Ten strictly correlated electrons in a harmonic dot

In the continuous plane, ten electrons have the angle-averaged density ρ of oscillator orbitals of unit length. By radial nodes and angular momentum, the occupations are 1 in (0, 0), 2 in (0, 1), 1 in (1, 0), 2 in (0, 2), 2 in (1, 1) and 2 in (0, 3). Pairs at distance d repel with w = 1/d. V is the least mean repulsion of any plan, a joint distribution of the 10 positions with density ρ.

Bounds on V and on integrals are rounded outwards (lower ones down, upper ones up), and percentages come from the printed numbers unless stated otherwise. The tangent's constant term is rounded down.

For a closed-form bound, project each position stereographically to a unit vector X in three dimensions, with r = 1.4 on the equator. Then 1/d = cc′/|X − X′| for c² = 2.8/(1.96 + r²). By its tangent in |X − X′|² near 1.5², 1/|X − X′| is at least 0.7037 + 0.2963 X·X′. The pair sums are squares of Σc and ΣcX less self-terms, and a mean square is at least the squared mean. With ∫ρc ≥ 8.085, ∫ρc² ≤ 6.858 and |∫ρcX| ≥ 0.42, this gives V ≥ ½[0.7037(8.085² − 6.858) + 0.2963(0.42² − 6.858)] ≥ 19.5.

Upper bounds. The mean number N(r) within r is 1, 2, … at r = 0.673, 0.961, 1.21, 1.42, 1.62, 1.80, 1.98, 2.19, 2.46. Cut ρ into 2000 thin annuli of equal weight, deal them into 200 equally likely configurations, optimize each one's angles and rotate it at random. Placing electrons at N(r) = t, 1 + t, 2 + t, … for 0 < t < 1 gives V ≤ 21.8693, the zigzag t, 2 − t, 2 + t, 4 − t, 4 + t, … gives 21.8144, and annealing the deal gives 21.7896 (5 s).

Lower bounds. Suppose w ≥ g = u(r) + u(r′) + Σ_{l≤L} K_l(r, r′) cos lθ at all radii and mutual angles θ, where each kernel K_l is positive semidefinite. Summed over all pairs and self-pairs, its term is a sum of squared multipole moments, which average at least those of ρ (zero for l > 0). So V ≥ 9∫ρu + ½∬ρρK₀ − ½Σ∫ρK_l(r, r). A semidefinite program finds g in 18 radial splines, and interval arithmetic checks it everywhere, lowering it slightly where needed. Gaps to the best plan are relative to its repulsion:
L | unknowns | V ≥ | gap | time | g at r = r′ = 1.6
0 | 171 | 15.5095 | 29% | 3 s | 0.312
1 | 342 | 19.6440 | 9.8% | 4 s | 0.439 + 0.178 cos θ
2 | 513 | 21.0572 | 3.4% | 7 s | 0.513 + 0.287 cos θ + 0.087 cos 2θ
3 | 684 | 21.5776 | 0.97% | 7 s | 0.561 + 0.359 cos θ + 0.142 cos 2θ + 0.045 cos 3θ
4 | 855 | 21.7344 | 0.25% | 8 s | 0.589 + 0.402 cos θ + 0.175 cos 2θ + 0.070 cos 3θ + 0.020 cos 4θ
6 | 1197 | 21.7691 | 0.094% | 12 s | 0.604 + 0.426 cos θ + 0.195 cos 2θ + 0.086 cos 3θ + 0.031 cos 4θ + 0.008 cos 5θ
8 | 1539 | 21.7695 | 0.092% | 15 s | 0.604 + 0.426 cos θ + 0.195 cos 2θ + 0.086 cos 3θ + 0.031 cos 4θ + 0.007 cos 5θ
Terms of g under 0.0005 in size are left out.

So 21.7695 ≤ V ≤ 21.7896. What follows is uncertified. In the best plan, multipole fluctuations account for 4% of the unrounded gap (l = 0), 7% (l = 1), 12% (l = 2), 8% (l = 3), 4% (l = 4), 2% (l = 5) and 2% (l = 6). The rest is any other l, w − g on the plan's pairs, and discretization.

The bound's derivative approximates the Kantorovich potential v = δV/δρ; a trap −v would balance the repulsion. The last three columns are averages over the best plan, for an electron at r and for the count within r:
r | N(r) | ρ | v − v(2.9) | r² × outward force | distance to nearest neighbour | count's variance
0.31 | 0.20 | 0.68 | 3.18 | 0.04 | 1.3 | 0.16
0.53 | 0.61 | 0.72 | 3.07 | 0.19 | 1.2 | 0.24
0.85 | 1.59 | 0.67 | 2.80 | 0.74 | 1.3 | 0.38
1.1 | 2.55 | 0.60 | 2.52 | 1.55 | 1.3 | 0.31
1.3 | 3.42 | 0.56 | 2.25 | 2.53 | 1.3 | 0.27
1.5 | 4.38 | 0.54 | 1.95 | 3.55 | 1.3 | 1.07
1.7 | 5.44 | 0.51 | 1.63 | 4.68 | 1.3 | 0.39
1.9 | 6.55 | 0.46 | 1.31 | 5.65 | 1.4 | 0.31
2.1 | 7.59 | 0.37 | 1.00 | 6.50 | 1.4 | 0.35
2.3 | 8.46 | 0.26 | 0.715 | 7.22 | 1.6 | 0.28
2.6 | 9.34 | 0.13 | 0.329 | 7.98 | 1.7 | 0.22
2.9 | 9.77 | 0.049 | 0 | 8.40 | 1.9 | 0.17

How closely the rounded series for g follow w at r = r′ = 1.6 (rounded and not yet lowered, they can slightly exceed it):
θ | w | L = 1 | L = 2 | L = 4 | L = 8
15° | 2.394 | 0.611 | 0.866 | 1.188 | 1.262
30° | 1.207 | 0.593 | 0.805 | 1.015 | 1.049
45° | 0.817 | 0.565 | 0.716 | 0.804 | 0.808
60° | 0.625 | 0.528 | 0.613 | 0.623 | 0.622
75° | 0.513 | 0.485 | 0.512 | 0.502 | 0.507
90° | 0.442 | 0.439 | 0.426 | 0.434 | 0.440
105° | 0.394 | 0.393 | 0.363 | 0.393 | 0.394
120° | 0.361 | 0.350 | 0.326 | 0.361 | 0.361
150° | 0.324 | 0.285 | 0.308 | 0.318 | 0.323
180° | 0.312 | 0.261 | 0.313 | 0.312 | 0.311

Each program's dual is a relaxed pair distribution. In any plan 10 + 2⟨Σ_{i<j} cos lθ⟩ is a mean square, but these distributions need to keep it nonnegative only for l ≤ L:
l | L = 1 | L = 2 | L = 4 | L = 8 | plan
1 | 0.4 | 0.1 | 0.1 | 0.1 | 0.1
2 | −75 | 1.7 | 0.3 | 0.2 | 0.3
3 | 37 | −64 | 4 | 4 | 4
4 | 81 | 43 | 2.2 | 3 | 1.2
5 | −28 | 14 | −30 | 0.8 | 0.9
6 | −44 | 61 | 59 | 10 | 5

Some of the plan's configurations, as radii and angles from the outermost, with their repulsion before rounding:
2.6 at 0°, 2.5 at 140°, 2.2 at 215°, 2.1 at 288°, 1.5 at 97°, 1.5 at 42°, 1.2 at 171°, 1.2 at 333°, 1.0 at 251°, 0.22 at 73°: repulsion 21.6
2.7 at 0°, 2.4 at 133°, 2.1 at 68°, 1.8 at 223°, 1.8 at 273°, 1.4 at 322°, 1.3 at 174°, 1.1 at 26°, 0.97 at 107°, 0.38 at 250°: repulsion 21.8
2.7 at 0°, 2.3 at 127°, 2.0 at 67°, 1.9 at 273°, 1.8 at 222°, 1.5 at 173°, 1.3 at 321°, 1.1 at 23°, 0.84 at 108°, 0.48 at 247°: repulsion 21.9
2.4 at 0°, 2.4 at 115°, 1.9 at 212°, 1.9 at 263°, 1.8 at 57°, 1.5 at 311°, 1.5 at 164°, 0.85 at 9°, 0.85 at 105°, 0.57 at 237°: repulsion 22.0
2.5 at 0°, 2.2 at 107°, 2.1 at 259°, 1.8 at 207°, 1.7 at 55°, 1.6 at 158°, 1.6 at 308°, 0.88 at 3°, 0.71 at 109°, 0.64 at 245°: repulsion 22.1